Stability against breakup of a trion on a neutral donor with hole mass 50 and electron mass 1 in a plane

Five point charges move in a continuous plane, with H = Σ pᵢ²/2mᵢ + Σᵢ<ⱼ qᵢqⱼ/rᵢⱼ and ħ = 1. Particles 1 to 5 have charges +1, +1, −1, −1, −1 and masses ∞, 50, 1, 1, 1. E is the bottom of the spectrum. No exclusion principle is imposed, as if identical particles were bosons or all had different internal states. Labels such as 13 name groups of particles. Is there a bound state, and by how much?

All bounds are rounded outwards (lower ones down, upper ones up). Percentages come from the printed numbers and, except the first trial function's, are rounded down.

By the HVZ theorem the continuum starts at the lowest breakup into two fragments. A trial energy proves binding only against lower bounds on those. A fragment with no attraction counts as 0, and a pair with attraction −g/r and ν = 1/mᵢ + 1/mⱼ has −2g²/ν. Triples are bounded below by a verified local energy (Barta) or by their pairs, and quadruples by a splitting into triples. Upper bounds come from Gaussians or from their own breakups. Rounded outwards:
13, 14, 15: g = 1, ν = 1, energy −2
23, 24, 25: g = 1, ν = 1.02, energy [−1.9608, −1.9607]
123, 124, 125: [−2.6460, −2.6313], at least 31% below its pair 13
134, 135, 145: [−2.2576, −2.2402], at least 12% below its pair 13
234, 235, 245: [−2.2104, −2.1943], at least 11% below its pair 23
1234, 1235, 1245: [−6.5295, −4.9973]
1345: [−3.0067, −2.2402]
2345: [−2.9477, −2.1943]

The breakups, up to symmetry, are:
fragments | their charges | energy
1234 + 5 | 0, −1 | [−6.5295, −4.9973]
134 + 25 | −1, 0 | [−4.2184, −4.2009]
234 + 15 | −1, 0 | [−4.2104, −4.1943]
123 + 45 | +1, −2 | [−2.6460, −2.6313]
1345 + 2 | −2, +1 | [−3.0067, −2.2402]
2345 + 1 | −2, +1 | [−2.9477, −2.1943]
345 + 12 | −3, +2 | 0
The lowest is 1234 + 5.

A first trial function is exp(−Σ aᵢⱼrᵢⱼ²), with a₁₃ = a₁₄ = a₁₅ = 0.42, a₂₃ = a₂₄ = a₂₅ = 0.41 and the rest zero. Its kinetic energy is Σaν ≈ (3 × 0.42 × 1 + 3 × 0.41 × 1.02) ≈ 2.51. Each ⟨1/r⟩ is √(2π/Ω), where Ω is the pair's resistance in a network of conductances aᵢⱼ: Ω₁₂ = 1.607, Ω₁₃ = Ω₁₄ = Ω₁₅ = 1.597, Ω₂₃ = Ω₂₄ = Ω₂₅ = 1.616, Ω₃₄ = Ω₃₅ = Ω₄₅ = 2.410. The potential energy is 1.977 − 3 × 1.984 − 3 × 1.972 + 3 × 1.615 ≈ −5.05. The total, about −2.54, is 61% short of −6.5295.

Sums of such Gaussians, symmetrized and with every aᵢⱼ locally optimized as a random search adds terms, under a growing cap on their widths, give in ball arithmetic the upper bounds U. Margins are relative, and rounded down.
Gaussians | U | margin below −6.5295 | below −4.9973 (no proof) | seconds
1 | −3.74 | −42.8% | −25.2% | 0.03
4 | −5.07 | −22.4% | 1.45% | 0.3
12 | −5.47 | −16.3% | 9.45% | 1.0
35 | −5.5828 | −14.5% | 11.7% | 2.6
100 | −5.6044 | −14.2% | 12.1% | 8.4
300 | −5.6075 | −14.2% | 12.2% | 46

The best U is 0.61 below the fragments' own upper bound, but two upper bounds prove nothing. Binding stays unproved until 1234 + 5 can be shown to lie above −5.6075. A separate splitting of H into triples gives E ≥ −9.747, so the binding energy is at most 4.75.

In the last trial state (⟨1/r⟩ is rounded so as to raise the energy, and ⟨r⟩ is uncertified):
pairs | qᵢqⱼ | ⟨1/r⟩ | ⟨r⟩ | ⟨r⟩ of the pair alone
12 | +1 | 2.5378 | 0.435 | –
13, 14, 15 | −1 | 3.1794 | 0.638 | 0.500
23, 24, 25 | −1 | 3.1422 | 0.644 | 0.510
34, 35, 45 | +1 | 1.7374 | 0.951 | –